Delsarte–Yudin bounds for 53 particles on the sphere S⁵ with the dome-shaped repulsion max(0, 1 − (r/1.4)²)²

N = 53 classical particles lie on the unit sphere in ℝ⁶, and r is the chord between two. The energy E sums max(0, 1 − (r/1.4)²)² over all 1378 pairs, and E₀ is its minimum. Particles may coincide.

Bounds are rounded outwards (lower ones down, upper ones up). Gaps and the slack on the trial come from the printed bounds.

Write max(0, 1 − (r/1.4)²)² as f(t), with t = x·y = 1 − r²/2. The zonal polynomials of S⁵ are P₁ = t, P₂ = (6t² − 1)/5, P₃ = (8t³ − 3t)/5, P₄ = (80t⁴ − 48t² + 3)/35, P₅ = (24t⁵ − 20t³ + 3t)/7, … By the addition theorem, each structure factor S_k = 1 + (2/53) Σ_pairs P_k(t) is a sum of squares. For h = Σ c_k P_k,
E = 1404.5 c₀ − 26.5 h(1) + Σ_pairs (f − h) + 26.5 Σ_(k≥1) c_k S_k,
so E₀ ≥ 1404.5 c₀ − 26.5 h(1) if h ≤ f and c₁, c₂, … ≥ 0. Numerically f = 0.0799 + 0.283 P₁ + 0.414 P₂ + 0.280 P₃ + 0.0118 P₄ − 0.0993 P₅ − 0.0102 P₆ + 0.0627 P₇ + … The negative P₅ term rules out h = f.

Linear programs find h, and interval arithmetic proves h ≤ f. The dual optimum (uncertified) gives a particle w partners at each contact point t, and its first negative S_k shows the least degree worth trying next. Up to degree 1 nothing beats h = 0 noticeably.
degree | t (w) with w ≥ 0.01 | f(t) | lower bound | next S_k ≤ −0.002 (k ≤ 14) | seconds
2 | −1 (7), 0.134 (45) | 0, 0.014 | 16.1 | S₃ = −9.5 | 0.04
3 | −0.587 (14.7), 0.164 (35.5), 1 (1.8) | 0, 0.022, 1 | 68.38 | – | 0.03

The best of 300 descents puts the particles on 20 sites, to within r = 0.02: 13 sites holding 3 and 7 sites holding 2. Between sites t runs from −0.675 to 0.375. Its S_k start 0.028, 0.032, 0.11, 2.6, 5.8, 2.4, 1.0. Its verified energy gives 68.38 ≤ E₀ ≤ 70.90. Random positions average 110.11, so the correlation energy (the amount that the upper bound saves) is 39.21. Relative to the correlation energy, the gap is 140% at degree 2 and 6.4% at 3.

A short certificate is exactly
h = 0.0675 + 0.271 P₁ + 0.393 P₂ + 0.268 P₃,
with h ≤ f proved on 12 subintervals. It has h(1) = 0.9995 against f(1) = 1, so E₀ ≥ 68.31. Its slack on the trial is 2.59. From unrounded values, the S_k supply 50.0% of that, including S₁ (7.8%), S₂ (12.9%) and S₃ (29.3%). The table shares out the rest, assigning the trial's pairs to the nearest local minimum of f − h.
t | P₁, P₂, P₃ | f | h | pairs | share of slack
−0.587 | −0.587, 0.213, 0.029 | 0 | −2×10⁻⁵ | 416 | 25.3%
0.163 | 0.163, −0.168, −0.091 | 0.0213 | 0.0212 | 916 | 23.8%
1 | 1, 1, 1 | 1.0000 | 0.9995 | 46 | 0.9%

The same h gives E₀ ≥ 0.03375N² − 0.49975N for every N.
N | lower | trial's sites × occupancy | upper
51 | 62.29 | 7×3 + 15×2 | 64.74
52 | 65.27 | 7×3 + 15×2 + 1×1 | 68.36
53 | 68.31 | 13×3 + 7×2 | 70.90
54 | 71.42 | 14×3 + 6×2 | 73.97
55 | 74.60 | 15×3 + 5×2 | 77.05

Must particles come close? If all pairs have r ≥ r₀, h ≤ f is only needed there, and degree 14 gives E ≥ 69.04 for r₀ = 0.3, E ≥ 70.40 for r₀ = 0.4 and E ≥ 73.18 for r₀ = 0.5. The last exceeds the upper bound, so every ground state has a pair with r < 0.5.